The terms of spin 3 of g¹⁰ with Coulomb repulsion on a sphere: a test of Hund's first rule by pair counting

Ten electrons occupy the 18 states of one l = 4 shell, without spin–orbit coupling. With n_λ the number of pairs of orbital angular momentum λ,
H = 100 n₀ + 17 n₁ + 20 n₂ − 7 n₃ − n₄ − 17 n₅ − 6 n₆ − 18 n₇ + 20 n₈,
scaled and rounded from Coulomb repulsion on a sphere's surface, less its monopole part. Bound E, the lowest of the 27 terms of spin 3, and compare it with the term that Hund's rules pick.

Bounds are rounded outwards (lower ones down, upper ones up), the certificate's collected terms down, and the distance to Hund's term up. Gaps and percentages come from the printed numbers.

Hund's term ⁹G occurs once and contains the determinant with m = 4, …, −4 up and m = 4 down. That has n₀ = 1/9, n₁ = 10/3, n₂ = 5/9, n₃ = 70/9, n₄ = 1, n₅ = 110/9, n₆ = 13/9, n₇ = 50/3 and n₈ = 17/9, so E(⁹G) ≈ −455.22. Likewise m = 4, 3, 2, 1, 0, −1, −2, −3 up and m = 4, 3 down is a ⁷O state with n₀ = 1/9, n₁ = 8/3, n₂ = 61/99, n₃ = 644/99, n₄ ≈ 1.66, n₅ ≈ 10.84, n₆ = 281/99, n₇ ≈ 15.99 and n₈ ≈ 3.78, so, from the unrounded numbers, E ≤ −391.9.

Minimizing ⟨H⟩ over mean n_λ ≥ 0, under conditions that every state obeys, bounds E from below. Of the 45 pairs, spin 3 makes Y = n₁ + n₃ + n₅ + n₇ = S(S + 1)/2 + 3·10·8/8 = 36 triplets. So E ≥ −702.0, at n₆ = 9 and n₇ = 36. The squares of the charge and spin multipoles of rank k ≤ 8 can't be negative: G_k = 10 + 2 Σ R_k n_λ ≥ 0 and G′_k = 30 + 2 (Σ_(λ odd) − 3 Σ_(λ even)) R_k n_λ ≥ 0, with the 6j symbol R_k = 9(−1)^λ{4 4 λ; 4 4 k}. The eight holes form pairs too. In a channel of w = 2λ + 1 (singlet) or 3(2λ + 1) (triplet) states, reordering the operators counts h_λ = n_λ + w(1 − 2·10/18) ≥ 0 of them, so n₀ ≥ 1/9, n₁ ≥ 1, n₂ ≥ 5/9, n₃ ≥ 7/3, n₄ ≥ 1, n₅ ≥ 11/3, n₆ ≥ 13/9, n₇ ≥ 5 and n₈ ≥ 17/9. With v particles unpaired (the seniority), the quasi-spin Casimir gives n₀ = (10 − v)(10 − v)/36. The levels divide into 8 with v = 6 and 19 with v = 8, so n₀ ≤ 4/9.

Each step imposes the violated condition that raises the bound most. Only the closest runners-up are named, and bounds come from the unrounded minima.
1. G₂ = 10 + (1540 n₀ + 1309 n₁ + 883 n₂ + 334 n₃ − 230 n₄ − 665 n₅ − 791 n₆ − 392 n₇ + 784 n₈)/770 is −17.6 there. Imposing G₂ ≥ 0 gives E ≥ −528.5, at n₃ ≈ 11.68, n₄ = 9 and n₇ ≈ 24.32. In its place, n₈ ≥ 17/9 would give −652.9, n₁ ≥ 1 would give −667.0 and n₃ ≥ 7/3 would give −676.4.
2. G₄ = 10 + (2002 n₀ + 1001 n₁ − 299 n₂ − 949 n₃ − 467 n₄ + 581 n₅ + 721 n₆ − 784 n₇ + 196 n₈)/1001 is −24.3 there. Imposing G₄ ≥ 0 gives E ≥ −438.7, at n₃ = 252/11, n₅ = 443/39, n₆ = 9 and n₇ ≈ 1.73. In its place, n₅ ≥ 11/3 would give −509.7, n₈ ≥ 17/9 would give −517.9 and G′₃ (which was −15) would give −518.2.
3. Imposing n₀ ≥ 1/9 gives E ≥ −431.6, at n₀ = 1/9, n₃ ≈ 22.49, n₅ ≈ 11.20, n₆ = 80/9 and n₇ ≈ 2.30. In its place, n₈ ≥ 17/9 would give −433.4.
4. Imposing n₈ ≥ 17/9 gives E ≥ −426.4, at n₀ = 1/9, n₃ ≈ 18.49, n₅ ≈ 11.45, n₆ = 7, n₇ ≈ 6.07 and n₈ = 17/9. In its place, G₁ (which was −25) would give −428.9.
5. G₇ = 10 − (1430 n₀ − 572 n₁ − 364 n₂ + 728 n₃ − 560 n₄ + 260 n₅ − 76 n₆ + 13 n₇ − n₈)/715 is −12.6 there. Imposing G₇ ≥ 0 gives E ≥ −424.4, at n₀ = 1/9, n₁ ≈ 2.88, n₃ ≈ 9.93, n₅ ≈ 6.64, n₆ = 7, n₇ ≈ 16.54 and n₈ = 17/9. In its place, n₂ ≥ 5/9 would give −424.6.
6. Imposing n₂ ≥ 5/9 gives E ≥ −422.9, at n₀ = 1/9, n₁ ≈ 2.58, n₂ = 5/9, n₃ ≈ 9.64, n₅ ≈ 7.42, n₆ = 58/9, n₇ ≈ 16.36 and n₈ = 17/9. In its place, n₄ ≥ 1 would give −423.9.
7. Imposing n₄ ≥ 1 gives E ≥ −422.3, at n₀ = 1/9, n₁ ≈ 2.38, n₂ = 5/9, n₃ ≈ 9.76, n₄ = 1, n₅ ≈ 8.56, n₆ = 49/9, n₇ ≈ 15.29 and n₈ = 17/9. In its place, G₃ (which was −2.3) would give −422.5.
Now all 26 hold. For a certificate, subtract the conditions with rounded multipliers, collect terms, and give all 45 pairs the lowest coefficient:
H ≥ H − 12.533 G₂ − 4.0307 G₄ − 63.222 h₀ − 2.4936 h₈ − 0.15278 G₇ − 2.7978 h₂ − 0.54883 h₄ + 12.415 (Y − 36)
≥ −600.267 + 3.956 n₀ + 3.955 n₁ + 3.956 n₂ + 3.955 n₃ + 3.955 n₄ + 3.955 n₅ + 3.955 n₆ + 3.955 n₇ + 3.956 n₈
≥ −600.267 + 45·3.955 ≥ −422.3.

The best S = 3 vector in 28 determinants, with n_λ ≈ 0.18, 3.13, 1.02, 6.97, 2.25, 10.51, 3.54, 15.39, 2.01, gives E ≤ −396.6. Its excess of 25.7 over −422.3 comes from the certificate's terms (multiplier times value in the unrounded state), led by 4.0307·2.51 for G₄ (39%), 12.533·0.678 for G₂ (33%), 63.222·0.0657 for h₀ (16%), 2.7978·0.462 for h₂ (5%) and 0.54883·1.25 for h₄ (3%). The linear program (4 ms) leaves a gap of 44% of 58.7, that vector's distance to ⁹G. For O cubic in the fermion operators, O†O + OO† ≥ 0 has no three-body part. These T1 and T2 conditions (0.1 s) raise the bound to −410.5 (gap 24%).
So 44.7 ≤ E − E(⁹G) ≤ 58.7, with the lower bound from the run with T1 and T2, whose own certificate isn't printed. The terms of spin 3 obey Hund's first rule, as is proved from step 2 on.

Lower and upper bounds on the lowest term of each spin, measured from ⁹G:
S | how many | linear program | + T1, T2 | at most
4 | 1 | −16.8 | −12.3 | 0.0
3 | 27 | 32.9 | 44.7 | 58.7
2 | 198 | 70.7 | 90.1 | 108.8
1 | 502 | 96.6 | 120.7 | 142.5
0 | 342 | 109.5 | 141.4 | 158.4
⁹G is the only term with S = 4, so that row is exactly 0.
The ground state has S = 4, and a change of spin costs at least 44.7.